The Hartree–Fock weight in the p-benzosemiquinone anion, from energy moments

The p-benzosemiquinone anion, C₆H₄O₂⁻, is the planar ring C(O)–CH–CH–C(O)–CH–CH, numbered 1 to 6 in that order, with O7 on C1 and O8 on C4. The ring atoms lie on a circle in the yz plane, with z pointing from its centre to C1 and numbers increasing from +z towards +y, and outside bonds are radial. Its bonds, and their symmetric copies, are C1–C2 = 1.45, C2–C3 = 1.38, C1–O7 = 1.27 and C–H = 1.09 Å. Ĥ is the Coulomb Hamiltonian of 9 π electrons (48 more are frozen) in 8 orbitals: π₁² π₂² π₃² π₄² π₅¹ of Hartree–Fock (ROHF) in cc-pVDZ, and the 3 virtual π combinations closest to the STO-3G space. Its rounded integrals define a finite-basis problem, not the continuum one. Energies are in mEh, with totals counted from E(ROHF) = −379.275 Eh. The spin-averaged Fock levels are π₁ −377 (18% each on C1 and C4), π₂ −325 (29% each on O7 and O8), π₃ −204 (27% each on O7 and O8), π₄ −198, π₅ 77 (18% each on O7 and O8), π₆ 409, π₇ 464 (32% each on C1 and C4) and π₈ 633 (19% each on C1 and C4). Percentages are uncertified weights of orbitals on atoms and, below, of vectors in excitations i → a of the ROHF determinant (only the largest are listed).

ψ is the lowest of 602 ²B₂g states (in D₂h), with energy E₀. Bound w = |⟨Φ|ψ⟩|², for the ROHF determinant Φ, from its Lanczos coefficients a_k (diagonal) and b_k, which encode its energy moments, and a sharp floor under the second level. Bounds are rounded outwards. Widths are taken from the printed bounds; other table entries, intermediate steps and diagnostics use unrounded values.

As exceptions, (V/D)², the share of the variance and the share of the slack come from the printed numbers.

The second ²B₂g level (73% π₂ → π₅), rounded down, is β = 159. A verified Cholesky factorization of Ĥ − β plus a rank-one term proves that only ψ lies below it (this step needs the whole matrix, and is not timed below). So w is Φ's whole weight below 159. These are the heaviest excitations in ψ, each with the norm V and mean energy D of its part of ĤΦ, and the first-order weight (V/D)² (all uncertified):
excitation | coupling V | energy D | (V/D)² | weight in ψ
π₄² → π₆² | 78 | 728 | 0.011 | 0.011
π₃ → π₇ | 69 | 549 | 0.016 | 0.011
π₃ π₄ → π₅ π₆ | 52 | 600 | 0.0075 | 0.0072
π₃ π₄ → π₆ π₈ | 67 | 1116 | 0.0036 | 0.0064
π₄ π₅ → π₆ π₇ | 57 | 671 | 0.0072 | 0.0059

Their V² make up 35% of the variance, b₁² = 245.71². With a₁ = 0, Cantelli's inequality gives w ≥ 159²/(159² + 245.71²) ≈ 0.295. Next, a₂ = 903.05, so the Ritz values are 451.525 ∓ √(451.525² + 245.71²) = −62.53 and 965.58. As E₀ is below the first, averaging (Ĥ − 965.58)² in Φ gives w ≤ (245.71² + 965.58²)/1028.11² ≈ 0.940 (Gauss). For the other side, the pivots of the Lanczos matrix minus β start from d₁ = −159, with d₂ = 903.05 − 159 + 245.71²/159 = 1123.8. Closing the chain with a* = β + b₂²/d₂ = 159 + 396.31²/1123.8 = 298.8 makes β an eigenvalue, with the levels −99.3, 159 and 1142.1 (Gauss–Radau) and the lowest eigenvector (1, −0.4042, 0.4024). No spectrum with these moments has less weight below β (Chebyshev–Markov–Stieltjes), so w ≥ 1/(1 + 0.4042² + 0.4024²) ≈ 0.754.

Repeating this for 10 steps (2 ms to find a_k and b_k), the lowest levels also enclose E₀ (Lehmann, Ritz). The last column uses the uncertified w = 0.90874:
k | a_k | b_k | d_k | a* | E₀ ≥ | E₀ ≤ | w ≥ | w ≤ | width/(1 − w)
1 | 0 | 246 | −159 | −221 | −379.8 | 0 | 0.295 | 1 | 7.7
2 | 903 | 396 | 1124 | 299 | −99.4 | −62.5 | 0.754 | 0.940 | 2.0
3 | 1426 | 621 | 1127 | 502 | −76.4 | −69.5 | 0.874 | 0.921 | 0.52
4 | 1613 | 805 | 1112 | 742 | −72.9 | −71.0 | 0.899 | 0.916 | 0.19
5 | 1833 | 883 | 1092 | 874 | −72.08 | −71.46 | 0.9063 | 0.9125 | 0.068
6 | 1685 | 890 | 812 | 1134 | −71.91 | −71.67 | 0.9080 | 0.9109 | 0.032
7 | 1789 | 913 | 655 | 1430 | −71.872 | −71.780 | 0.9084 | 0.9098 | 0.015
8 | 2208 | 951 | 778 | 1322 | −71.860 | −71.827 | 0.90864 | 0.90916 | 0.0057
9 | 2069 | 910 | 746 | 1269 | −71.855 | −71.844 | 0.90871 | 0.90891 | 0.0022
10 | 1955 | 931 | 686 | 1422 | −71.8538 | −71.8499 | 0.908732 | 0.908805 | 0.00080

At k = 3, 74% of the slack is in the lower bound, whose spectrum puts 0.063 at 159. The true second level has 0.0076, and the heaviest excited levels have 0.0076 at 159 (73% π₂ → π₅), 0.0061 at 595 (15% π₂ π₃ → π₅ π₇) and 0.011 at 677 (21% π₄ π₅ → π₆ π₇), uncertified. Lowering β to 44 or −26 would leave w ≥ 0.782 or 0.438. Knowing E₀ = −71.85 would give Eckart's w ≥ 159/230.85 ≈ 0.688, and Gordon's w ≤ 1/(1 + (71.85/245.71)²) ≈ 0.922, and then [0.885, 0.913] at k = 2, [0.9046, 0.9106] at k = 3 and [0.9078, 0.9097] at k = 4.